An exciton in a polarizable monolayer in a magnetic field

The Rytova–Keldysh attraction with screening length r₀ = 25 is v = ∫₀^∞ e^(−t) dt/√(r² + 625t²). In excitonic units the relative motion in the continuum plane has H = −½∇² + V, with V = −v + 0.0002r² for equal masses and zero pseudomomentum in a field B = 0.04. Enclose E, the lowest level with angular momentum m = 3.

Bounds are rounded outwards (lower ones down, upper ones up), and coefficients so as to lower each tangent and raise the parabola. Gaps and percentages come from the printed numbers.

On radial functions, with measure r dr, H = −½(d²/dr² + (1/r)d/dr) + 4.5/r² + V. Near 0, v ≈ 0.04 ln(28.07/r) + 0.0016r, and far out v ≈ 1/r − 625/r³. Since V ≥ −1/r, the Coulomb level with no nodes, n = 7/2, gives E ≥ −1²/(2·3.5²) = −2/49. V is convex in 1/r, so it lies above its tangent at r = 12, 0.06607 − 1.03/r. Hence E ≥ 0.06607 − 1.03²/(2·3.5²) ≥ 0.02276. V is concave in r², so it lies below the parabola −0.06006 + 0.0002815r² that touches at r = 13. Its frequency is ω = √0.000563, so E ≤ −0.06006 + 4ω ≤ 0.03486.

The positive function ψ = r³ (r + 120)^(336) exp(−2.836r) has
  Hψ/ψ = V − 4.021448 + 0.126/r + 962.696/(r + 120) − 56280/(r + 120)².
Interval arithmetic shows that this exceeds 0.0322 everywhere, so by Barta's theorem E does too.
Some values, each from the unrounded v:
r | r·v | V | tangent | parabola | Hψ/ψ
0.4 | 0.0683 | −0.171 | −2.51 | −0.0600 | 0.236
1 | 0.135 | −0.135 | −0.964 | −0.0598 | 0.0820
3 | 0.281 | −0.0920 | −0.277 | −0.0575 | 0.0354
6 | 0.419 | −0.0626 | −0.106 | −0.0499 | 0.0324
9 | 0.513 | −0.0408 | −0.0484 | −0.0373 | 0.0325
10 | 0.538 | −0.0338 | −0.0369 | −0.0319 | 0.0325
20 | 0.705 | 0.0448 | 0.0146 | 0.0525 | 0.0346
30 | 0.793 | 0.154 | 0.0317 | 0.193 | 0.0530
60 | 0.906 | 0.705 | 0.0489 | 0.953 | 0.297

Temple's E ≥ ⟨H⟩ − variance/(ρ − ⟨H⟩) needs a floor ρ under all but one level of m = 3. The tangent at r = 14, with n = 9/2, gives 0.1002 − 1.475²/(2·4.5²) ≥ 0.0464. Counting nodes in a staircase below V gives ρ = 0.0743. The trial φ = r³ (1 + 0.37r)exp(−0.37r) has Hφ = r³ (0.5476 − 0.0253265r)exp(−0.37r) + Vφ, so ⟨H⟩ ≈ 0.04563 − 0.04824 + 0.03750 = 0.03489, the first term being kinetic, with variance 2.10e-4. Subtracting 2.10e-4/0.0394 gives E ≥ 0.0295.

Lehmann's and Ritz's bounds from r³ (1 + αr)exp(−αr), with a geometric sequence of α chosen afresh in each row. The moments (uncertified) are Ritz's, and the variance is that of the mixture with the highest Temple bound. Gaps are relative to the last ⟨v⟩.
functions | first α | ratio | ⟨r⟩ | ⟨v⟩ | variance | lower | upper | gap/⟨v⟩ | seconds, given the α
1 | 0.37 | – | 13.0 | 0.0482 | 2.1e-4 | 0.0295 | 0.0349 | 0.11 | 0.006
2 | 0.46 | 1.2 | 12.3 | 0.0493 | 9.1e-5 | 0.0314 | 0.0333 | 0.039 | 0.008
3 | 0.33 | 1.2 | 12.6 | 0.0486 | 3.0e-5 | 0.03223 | 0.03285 | 0.013 | 0.008
5 | 0.4 | 1.2 | 12.5 | 0.0487 | 6.8e-6 | 0.032590 | 0.032680 | 0.0019 | 0.01
8 | 0.2 | 1.2 | 12.5 | 0.0486 | 6.4e-7 | 0.032652 | 0.032666 | 2.9e-4 | 0.02
12 | 0.3 | 1.2 | 12.5 | 0.0486 | 1.6e-7 | 0.0326615 | 0.0326637 | 4.5e-5 | 0.02
17 | 0.2 | 1.2 | 12.5 | 0.0486 | 5.7e-9 | 0.03266340 | 0.03266353 | 2.7e-6 | 0.03

So 0.03266340 ≤ E ≤ 0.03266353. Half of the variance comes from r < 19 with one function, and from r < 18 with 17. Relative to ⟨v⟩, the earlier lower bounds fall short of the best upper one by 151% (Coulomb), 20% (tangent) and 0.95% (Barta).

Some low levels:
m, level | tangent | parabola | lower | upper
0, 1 | −0.0793 | −0.0508 | −0.062652 | −0.062649
1, 1 | −0.03218 | −0.0166 | −0.021684 | −0.021682
0, 2 | −0.03218 | 0.01039 | −0.000672 | −0.000669
2, 1 | −0.00274 | 0.01039 | 0.007274 | 0.007276
1, 2 | −0.00274 | 0.03486 | 0.027041 | 0.027046
0, 3 | −0.00274 | 0.05812 | 0.047089 | 0.047131
So 2p lies at least 0.021 below 2s.